Does a sum of classical squares stay positive?

(a) On the line, with [x, p] = i, let H be the Weyl-ordered operator with the symbol h = (x²/2 + p² − 1)² + (x²)². Prove or refute the claim H ≥ 0, and enclose E₀, the infimum of ⟨H⟩.
(b) As in (a), with h = (x²/2 + p² − 2)² + (x²)².

Bounds are rounded outwards (lower ones down, upper ones up). Gaps and percentages come from the rounded numbers as printed.

(a) Expanded, h = 5x⁴/4 + x²p² + p⁴ − x² − 2p² + 1. Weyl ordering turns x²p² into px²p − 1/2. So H = p⁴ + px²p − 2p² + (5/4)x⁴ − x² + 1/2.

H is real, so take ψ real. Products are reduced by parts: ∫fψψ′ = −½∫f′ψ², ∫fψ′ψ″ = −½∫f′ψ′² and ∫fψψ″ = ∫(½f″ψ² − fψ′²).

The squares
  ‖ψ″ − (1/2)x²ψ + (11/10)ψ‖² = ⟨p⁴ + px²p − (11/5)p² + (1/4)x⁴ − (11/10)x² + 21/100⟩
  ‖x²ψ − (7/20)ψ‖² = ⟨x⁴ − (7/10)x² + 49/400⟩
  (1/5)‖ψ′ + 2xψ‖² = ⟨(1/5)p² + (4/5)x² − 2/5⟩
add up to ⟨H − 227/400⟩, so E₀ ≥ 227/400 > 0.567.

The state e^(−5x²/8) has ⟨p⁴⟩ = 75/64, ⟨px²p⟩ = 3/4, ⟨p²⟩ = 5/8, ⟨x⁴⟩ = 12/25 and ⟨x²⟩ = 2/5, so E₀ ≤ 75/64 + 3/4 − 5/4 + 3/5 − 2/5 + 1/2 = 439/320 < 1.372.

The state (1 − 3x²/20)e^(−2x²/5) has ⟨p⁴⟩ = 21252/21475, ⟨px²p⟩ = 2793/3436, ⟨p²⟩ = 2558/4295, ⟨x⁴⟩ = 28425/54976 and ⟨x²⟩ = 2915/6872, so E₀ ≤ 21252/21475 + 2793/3436 − 5116/4295 + 142125/219904 − 2915/6872 + 1/2 < 1.334.

So 0.567 ≤ E₀ ≤ 1.334, a gap of 58% of |E₀|. Numerically (uncertified) E₀ ≈ 1.3247. On the same scale the lower bound misses it by 57%, and the upper bounds 1.372 and 1.334 by 3.6% and 0.70%. The claim holds here. It can fail: the symbol x²p² gives px²p − 1/2, whose infimum is −1/4.

(b) Expanded, h = 5x⁴/4 + x²p² + p⁴ − 2x² − 4p² + 4. So H = p⁴ + px²p − 4p² + (5/4)x⁴ − 2x² + 7/2.

The squares
  ‖ψ″ − (1/2)x²ψ + (201/100)ψ‖² = ⟨p⁴ + px²p − (201/50)p² + (1/4)x⁴ − (201/100)x² + 30401/10000⟩
  ‖x²ψ − (1/8)ψ‖² = ⟨x⁴ − (1/4)x² + 1/64⟩
  (1/50)‖ψ′ + (17/5)xψ‖² = ⟨(1/50)p² + (289/1250)x² − 17/250⟩
  (18/625)‖xψ‖² = ⟨(18/625)x²⟩
add up to ⟨H − 20491/40000⟩, so E₀ ≥ 20491/40000 > 0.512.

The state e^(−3x²/4) has ⟨p⁴⟩ = 27/16, ⟨px²p⟩ = 3/4, ⟨p²⟩ = 3/4, ⟨x⁴⟩ = 1/3 and ⟨x²⟩ = 1/3, so E₀ ≤ 27/16 + 3/4 − 3 + 5/12 − 2/3 + 7/2 = 43/16 < 2.688.

The state (1 − x²/5)e^(−x²/2) has ⟨p⁴⟩ = 537/332, ⟨px²p⟩ = 273/332, ⟨p²⟩ = 127/166, ⟨x⁴⟩ = 105/332 and ⟨x²⟩ = 55/166, so E₀ ≤ 537/332 + 273/332 − 254/83 + 525/1328 − 55/83 + 7/2 = 3469/1328 < 2.613.

So 0.512 ≤ E₀ ≤ 2.613, a gap of 81% of |E₀|. Numerically (uncertified) E₀ ≈ 2.5977. On the same scale the lower bound misses it by 80%, and the upper bounds 2.688 and 2.613 by 3.5% and 0.59%. The claim holds here.